From density inequalities to an energy bound: Th²¹⁺

The thorium ion Th²¹⁺ has 69 electrons and a fixed nucleus, with H = Σᵢ(−½∇ᵢ² − 90/rᵢ) + W (continuum, nonrelativistic, atomic units), where W sums 1/rᵢⱼ over 2346 pairs. A state with density ρ has kinetic energy T ≥ K∫ρ^(5/3) with K = 2.235 (Lieb–Thirring, with Frank, Hundertmark, Jex and Nam's constant), and ⟨W⟩ ≥ D(ρ) − C∫ρ^(4/3) with C = 1.68 (Lieb–Oxford), where D is the Hartree energy. Use them to bound Th²¹⁺'s lowest energy E.

Bounds are rounded outwards (lower ones down, upper ones up). Gaps and percentages come from the printed numbers.

The Hartree–Fock determinant [Xe] 4f¹⁴ 5d ²D gives E ≤ −24203. It has T = 24204 against K∫ρ^(5/3) = 17999, and a repulsion 399 below its Hartree energy against the allowance C∫ρ^(4/3) = 873 (ρ spherically averaged). So Lieb–Thirring gives away 6205, or 26% of T, and Lieb–Oxford 474.

Without W, Lieb–Thirring gives E ≥ −1.471 × 90² × 69^(1/3) ≥ −48871, where the exact shells give −90²(2/2 + 8/8 + 18/18 + 32/32 + 9/50) ≥ −33858. To keep W, use D(ρ) ≥ ∫Vρ − D(σ), which drops D(ρ − σ) ≥ 0. Here σ is a sum of Gaussians of charges q and radii a, with the potential V = Σq erf(r/a)/r. Then E ≥ 69μ − D(σ) + ∫min[Kρ^(5/3) − Cρ^(4/3) − (90/r − V + μ)ρ], minimized over ρ at each point. With (q, a) = (1.3, 0.0071), (7.5, 0.034), (23.1, 0.11), (37, 0.31) and μ = −26, E ≥ −36822. That is still 2964 below the bare shells.

Instead, apply Lieb–Thirring only to a share ε of T, just to tame the concave term, and keep the rest exact. As f(ρ) = εKρ^(5/3) − Cρ^(4/3) ≥ −C²ρ/(4εK), that costs about εT + 69C²/(4εK) = 24204ε + 21.8/ε, which suggests ε ≈ 0.030. The full bound is best at ε = 0.029, which leaves 69 electrons in h = −0.4855∇² − 90/r + V − C²/(0.116K), a shift of about 10.9. Then (q, a) = (1.2, 0.0094), (5, 0.037), (15, 0.1), (33.9, 0.28), (13.9, 0.59) gives D(σ) ≤ 8312.32 (the unrounded sum of self-energies near 61.1, 270, 898, 1637, 131 and cross terms near 177, 202, 164, 31.9, 794, 677, 133, 1930, 393, 814) and, per electron, the lower bounds 1s² −3627.93, 2s² −643.73, 2p⁶ −622.20, 3s² −179.45, 3p⁶ −169.16, 3d¹⁰ −149.98, 4s² −63.53, 4p⁶ −58.91, 4d¹⁰ −50.34, 4f¹⁴ −38.64, 5s² −33.28, 5p⁶ −31.43, 5d −28.16, so E ≥ −16958.36 − 8312.32 ≥ −25271.

A better line under f is a tangent to its convex envelope g, taken at the local value of σ: f(ρ) ≥ g(σ) + g′(σ)(ρ − σ). For ε = 0.042, g = f above ρ = (C/(2εK))³ = 717, where the determinant has about 19 electrons. Now h = −0.479∇² − 90/r + V + g′(σ), with (q, a) = (0.15, 0.0049), (1.2, 0.011), (5.1, 0.039), (14.7, 0.1), (34.7, 0.28), (13.1, 0.59). The tables give its terms at a few radii (adding V's parts as rounded), and then its filled levels beside the unscreened ones.

r | σ | V | g′(σ)
0.01 | 91800 | 15 + 96 + 144 + 165 + 140 + 25 = 585 | 217
0.03 | 11300 | 5 + 40 + 123 + 161 + 139 + 25 = 493 | 28.5
0.1 | 1250 | 1 + 12 + 51 + 124 + 134 + 25 = 347 | −5.98
0.3 | 99.2 | 0.5 + 4.0 + 17.0 + 49.0 + 100.7 + 23.1 = 194.3 | −7.52
1 | 0.649 | 0.1 + 1.2 + 5.1 + 14.7 + 34.7 + 12.9 = 68.7 | −7.52

subshell | electrons | −90²/(1.916n²) | determinant's orbital energy | level ≥
1s | 2 | −4228 | −3568 | −3505.40
2s | 2 | −1057 | −636 | −628.21
2p | 6 | −1057 | −615 | −609.74
3s | 2 | −470 | −174 | −174.59
3p | 6 | −470 | −164 | −165.38
3d | 10 | −470 | −145 | −147.76
4s | 2 | −264 | −57.0 | −59.87
4p | 6 | −264 | −52.1 | −55.53
4d | 10 | −264 | −43.2 | −47.29
4f | 14 | −264 | −31.0 | −35.79
5s | 2 | −169 | −24.1 | −29.97
5p | 6 | −169 | −21.9 | −28.21
5d | 1 | −169 | −18.6 | −25.01

With D(σ) ≤ 8374.61 (the unrounded sum of self-energies near 1.83, 52.2, 266, 862, 1716, 116 and cross terms near 16.9, 22.0, 24.9, 21.0, 3.76, 170, 198, 168, 30.1, 788, 706, 127, 1936, 363, 785) and ∫[σg′(σ) − g(σ)] ≤ 277.39, E ≥ −16425.81 − 8374.61 − 277.39 ≥ −25078. Other shares, with σ refitted, give:

ε | constant shift: E ≥ | tangent: E ≥ | gain
0.01 | −26227 | −26223 | 4
0.02 | −25384 | −25328 | 56
0.08 | −26151 | −25230 | 921
0.2 | −29869 | −26040 | 3829

Evaluating each step in the determinant splits the gap (uncertified):

step | constant, ε = 0.029 | tangent, ε = 0.042
Lieb–Oxford | 474 | 474
Lieb–Thirring on εT | 180 | 261
replacing f by a line | 400 | 130
D(ρ − σ) | 1 | 2
the rest (orbital relaxation, mesh and rounding) | 13 | 8

The pointwise, constant and tangent bounds miss the determinant by 52%, 4.4% and 3.6% of its energy. In the last, Lieb–Oxford causes 54% of the gap. The bound −25078 closes 91% of the bare shells' gap. Onsager's smearing, which needs no share of T, gives the best bound, E ≥ −24588. The pointwise, constant and tangent bounds took 0.7, 1 and 6 seconds, but the constant one started from the σ of Onsager's bound, which took 8.